Weighted cluster bounds for the Kondo–Heisenberg model on the square lattice at n = 7/8

Spin-½ electrons move on an infinite two-dimensional lattice. Each site i also has a localized spin ½, labelled i′. The bond vectors, in the lattice basis, are (1,0), (0,1). Each site has four bonds.

  H = Σ_bonds [−t T_ij + J′ S_i′·S_j′] + Σ_sites J_K S_i·S_i′,

with T_ij = Σ_σ (c†_iσ c_jσ + h.c.), n_i = n_i↑ + n_i↓ and S_i the spin at i. Here t = 1, J′ = 0.2 and J_K = 1.5. There are n = 7/8 electrons per site, and e is the ground-state energy per site. How well do clusters of 2 to 6 sites bound e from below?

Bounds are rounded outwards (lower ones down, upper ones up), and levels are rounded down unless marked “about”. Unless stated otherwise, gaps and percentages come from the printed numbers.

Single bonds. Sharing each site's terms equally among its bonds writes H as a sum of two-site operators h.
  2 per cell: h = −T_12 + 0.2 S_1′·S_2′ + 0.375(S_1·S_1′ + S_2·S_2′). With N = 0 to 4 electrons the lowest levels are −0.15, −1.1631, −2.1787, −1.1631 and −0.15.
A bond holds N = 7/4 on average, and the cheapest mixture has N = 0 and 2, with weights 1/8 and 7/8, so e ≥ 2 × [1/8 × (−0.15) + 7/8 × (−2.1787)] ≥ −3.8503.

Upper bounds come from trial states. Uncorrelated sites, filled at random so as to minimize just the on-site terms, have energy −63/64. A Fermi sea among frozen local spins (hardly any net spin) gives e ≤ −1.7596. Separate strips holding 3/4 of the bonds, in matrix-product states of bond dimension 120, give e ≤ −1.7102. A gap is the distance from a lower bound to −1.7596, relative to the energy −63/64 + 1.7596 ≈ 0.7752 gained over the uncorrelated sites.

Anderson's clusters. Averaging a ground state over the lattice's symmetries keeps its energy and gives equivalent terms equal means. So if a cluster operator h has the same total coefficient, for each type of term, as one cell of H − μ Σ n_i, then e − 0.875μ = ⟨h⟩, which is at least the lowest level λ of h over all sectors of particle number and Sᶻ. Each bound has its own best μ, and a cluster's means refer to a mixture of the lowest states of h with the right density. The table gives the lower bound on e when each total is shared equally, and when the shares are optimized. Sites are named by position, so 10 is the site at (1,0).
row | sites | shape | bonds | largest sector | equal weights | optimized | gap | seconds
(a) | 00 01 10 | path | 2 | 56 | −3.2370 | −3.0922 | 172% | <0.1
(b) | 00 01 10 11 | 4-ring | 4 | 346 | −2.4969 | −2.4969 | 95% | 0.1
(c) | 00 01 02 11 | star | 3 | 346 | −2.8289 | −2.5691 | 104% | 0.2
(d) | 00 01 02 10 11 | 4-ring, one dangling site | 5 | 2252 | −2.5572 | −2.4230 | 86% | 2
(e) | 01 10 11 12 21 | star | 4 | 2252 | −2.5978 | −2.2682 | 66% | 2
(f) | 00 01 02 10 11 12 | two 4-rings | 7 | 15184 | −2.3995 | −2.3220 | 73% | 42
(g) | 01 02 10 11 12 21 | 4-ring, two dangling sites | 6 | 15184 | −2.5047 | −2.2674 | 66% | 64
With equal weights (d), (e) and (g) each lose to some smaller cluster. Optimized, (e) with 5 sites beats every equal-weight row. At equal size, optimized (e) beats (d) and (g) beats (f) despite having fewer bonds.

Number the sites as listed, from 1. Row (a) has bonds 12 13. Its optimized weights, at μ = −0.39, round to
  h = −2(T_12 + T_13)/2 + 1.5 S_1·S_1′ + 0.4(S_1′·S_2′ + S_1′·S_3′)/2 + 0.39 n_1.
With 0, 1, 2, … electrons the lowest levels are about −0.20, −1.86, −2.751, −2.751, −2.751, −1.60, 0.58. The proved minimum gives e ≥ −2.7509 − 0.39 × 0.875 ≥ −3.0922.

Row (c) has bonds 12 23 24. Its optimized weights, at μ = −0.34, round to
  h = −2(T_12 + T_23 + T_24)/3 + 1.5 S_2·S_2′ + 0.4(S_1′·S_2′ + S_2′·S_3′ + S_2′·S_4′)/3 + 0.34 n_2.
The levels are about −0.17, −1.63, −2.272, −2.272, −2.272, −2.272, −2.272, −1.44, 0.51. The proved minimum gives e ≥ −2.2716 − 0.34 × 0.875 = −2.5691.

Row (d) has bonds 12 14 23 25 45. Its optimized weights, at μ = −0.65, round to
  h = −1.08(T_12 + T_25)/2 − 0.67(T_14 + T_45)/2 − 0.25 T_23 + 0.36(S_1·S_1′ + S_5·S_5′)/2 + 0.87 S_2·S_2′ + 0.08 S_3·S_3′ + 0.19 S_4·S_4′ + 0.25(S_1′·S_2′ + S_2′·S_5′)/2 + 0.03(S_1′·S_4′ + S_4′·S_5′)/2 + 0.12 S_2′·S_3′ + 0.18(n_1 + n_5)/2 + 0.26 n_2 + 0.08 n_3 + 0.13 n_4.
The levels are about −0.17, −1.10, −1.77, −1.854, −1.855, −1.854, −1.67, −1.48, −1.12, −0.19, 1.13. The proved minimum gives e ≥ −1.8552 − 0.65 × 0.875 ≥ −2.4240. A separate certificate, not shown, has less rounded coefficients, and its own minimum over all particle numbers gives −2.4230.

Row (e) has bonds 13 23 34 35. In its certificate, at μ = −0.31, h is the sum over rows of the coefficient times the average of the operators.
operators | equal share | mean at equal shares (uncertified) | optimized coefficient, rounded
S_i·S_i′, total 1.5:
  S_1·S_1′, S_2·S_2′, S_4·S_4′, S_5·S_5′ | 4/5 | −0.41 | 0
  S_3·S_3′ | 1/5 | −0.06 | 1.5
n_i, total 0.31:
  n_1, n_2, n_4, n_5 | 4/5 | 0.84 | 0
  n_3 | 1/5 | 1.00 | 0.31
The terms that leave no choice add −2(T_13 + T_23 + T_34 + T_35)/4 + 0.4(S_1′·S_3′ + S_2′·S_3′ + S_3′·S_4′ + S_3′·S_5′)/4.
The levels are about −0.15, −1.51, −1.997, −1.997, −1.997, −1.997, −1.997, −1.997, −1.997, −1.34, 0.47. The proved minimum gives e ≥ −1.9969 − 0.31 × 0.875 ≥ −2.2682. Equal weights let ⟨S_3·S_3′⟩ exceed ⟨S_1·S_1′⟩ by 0.35, and the optimum brings both to about −0.21.

Reweighting (e) gains 0.3296, or 39% of its gap at equal weights. By the unrounded bounds of separate runs, reweighting only S_i·S_i′ gives 94% of that gain and only n_i gives 5%.

The gap 0.5086 of (e) splits among the terms of H by the difference of their uncertified means:
term | coefficient per site | mean in the bound | in the best trial state | part of the gap
T_ij | −2 | 0.911 | 0.782 | 0.258
S_i·S_i′ | 1.5 | −0.208 | −0.064 | 0.216
S_i′·S_j′ | 0.4 | −0.337 | −0.250 | 0.035

Result: −2.2674 ≤ e ≤ −1.7596, a gap of 66%. The lower bound comes from row (g), by a separate certificate that is not shown.